A strict-correlation bound on the ground state of three electrons hopping on 10 sites in a row

A finite lattice model has three spin-½ electrons, at most two per site. The sites are at A 0, B 1, C 2, D 3, E 4, F 5, G 6, H 7, J 8, K 9. The gate-screened pair energy 100(1/r − 1/√(r² + 16)) is rounded to w = 76, 28, 13, 7, 4, 3, 2, 1, 1 at distances r = 1, 2, 3, 4, 5, 6, 7, 8, 9. A pair on one site has w = 110. A trap 4r² around E gives the rounded site energies v = A 64, B 36, C 16, D 4, E 0, F 4, G 16, H 36, J 64, K 100. With n_i counting the particles on site i, the Hamiltonian is Ĥ = T + Σ v_i n_i + W, where W is the total repulsion and T hops with amplitude −t = −30 along the bonds AB, BC, CD, DE, EF, FG, GH, HJ, JK. E₀ is its lowest eigenvalue.

Bounds are rounded outwards (lower ones down, upper ones up). Gaps come from the printed numbers.

The pair energies are
    A   B   C   D   E   F   G   H   J   K
A 110  76  28  13   7   4   3   2   1   1
B     110  76  28  13   7   4   3   2   1
C         110  76  28  13   7   4   3   2
D             110  76  28  13   7   4   3
E                 110  76  28  13   7   4
F                     110  76  28  13   7
G                         110  76  28  13
H                             110  76  28
J                                 110  76
K                                     110

Upper bounds. Without hopping, the best configuration (list of occupied sites) is CEG, with repulsion 28 + 7 + 28 = 63 and site energy 32, so E₀ ≤ 95. A trial vector from diagonalizing 450 states of least |S_z| gives E₀ ≤ −31.66, with ⟨n⟩ = A 0.09, B 0.38, C 0.42, D 0.33, E 0.48, F 0.34, G 0.39, H 0.40, J 0.14, K 0.02 (rounding makes them total 2.99). Gaps are relative to the 126.66 that hopping gains.

Lower bounds. For any potential u, Ĥ = (T + Σ (v_i + u_i) n_i) + (W − Σ u_i n_i). The first part describes free fermions, and is at least the sum of its lowest filled levels, which are rounded down here. The second is classical, and is at least its minimum over the 210 configurations.
1. Take u = 0. The filled levels sum to −2·49.30 − 28.39 = −126.99. The classical minimum is 12, at AEK (tied with AFK). So E₀ ≥ −114.99 (gap 66%).
2. Take u = −v, which leaves bare hopping. The filled levels sum to −2·57.57 − 50.48 = −165.62. The classical minimum is 63 + 32 = 95, at CEG. So E₀ ≥ −70.62 (gap 31%).
3. Take the mean field of the trial occupations, Σ_{j≠i} w_ij ⟨n_j⟩ + 55⟨n_i⟩, rounded and shifted: u = (22, 46, 67, 81, 77, 81, 69, 49, 27, 0). The filled levels sum to 2·25.59 + 34.98 = 86.16. The classical minimum is 45 − 197 = −152, at CFH. So E₀ ≥ −65.84 (gap 27%).
4. Maximize over u, which is Kohn–Sham theory with the strictly correlated functional, and round: u = (7, 24, 42, 60, 60, 60, 43, 25, 7, 0). The filled levels sum to 2·4.21 + 12.28 = 20.70. The classical minimum is 45 − 127 = −82, at ADF (tied with BDG, BEG, CEG, CEH, CFH, DFH, DFJ and DFK). So E₀ ≥ −61.30 (gap 23%).

Before u is rounded, mixtures of the free ground states and of the classical minima share one density, A 0.07, B 0.31, C 0.49, D 0.41, E 0.39, F 0.39, G 0.47, H 0.34, J 0.11, K 0.01 (uncertified; rounding makes them total 2.99). The determinant of the filled levels is itself a trial state, with energy at most −12.7. The gap of 29.64 has two sources: the trial vector lies 11.71 above step 4's sum of levels and 17.93 above its classical minimum. Eight of the vector's likeliest configurations are
configuration | repulsion W | Σu | W − Σu above its minimum | probability
CEH | 28 + 4 + 13 = 45 | 127 | 0 | 0.079
BEH | 13 + 3 + 13 = 29 | 109 | 2 | 0.070
BEG | 13 + 4 + 28 = 45 | 127 | 0 | 0.070
CEG | 28 + 7 + 28 = 63 | 145 | 0 | 0.069
CFH | 13 + 4 + 28 = 45 | 127 | 0 | 0.053
BDG | 28 + 4 + 13 = 45 | 127 | 0 | 0.044
BFH | 7 + 3 + 28 = 38 | 109 | 11 | 0.034
BDH | 28 + 3 + 7 = 38 | 109 | 11 | 0.032

Changing the hopping, with u optimized anew and each gap relative to that hopping's gain:
t | E₀ ≥, with u = 0 | E₀ ≥, best u | E₀ ≤ | gap
2 | 12.6 | 88.50 | 91.99 | 116%
5 | 2.4 | 73.55 | 83.05 | 79%
15 | −41.2 | 20.33 | 41.68 | 40%
30 | −115.0 | −61.30 | −31.66 | 23%
50 | −218.7 | −170.86 | −135.98 | 15%
200 | −1032.2 | −997.04 | −953.28 | 4.2%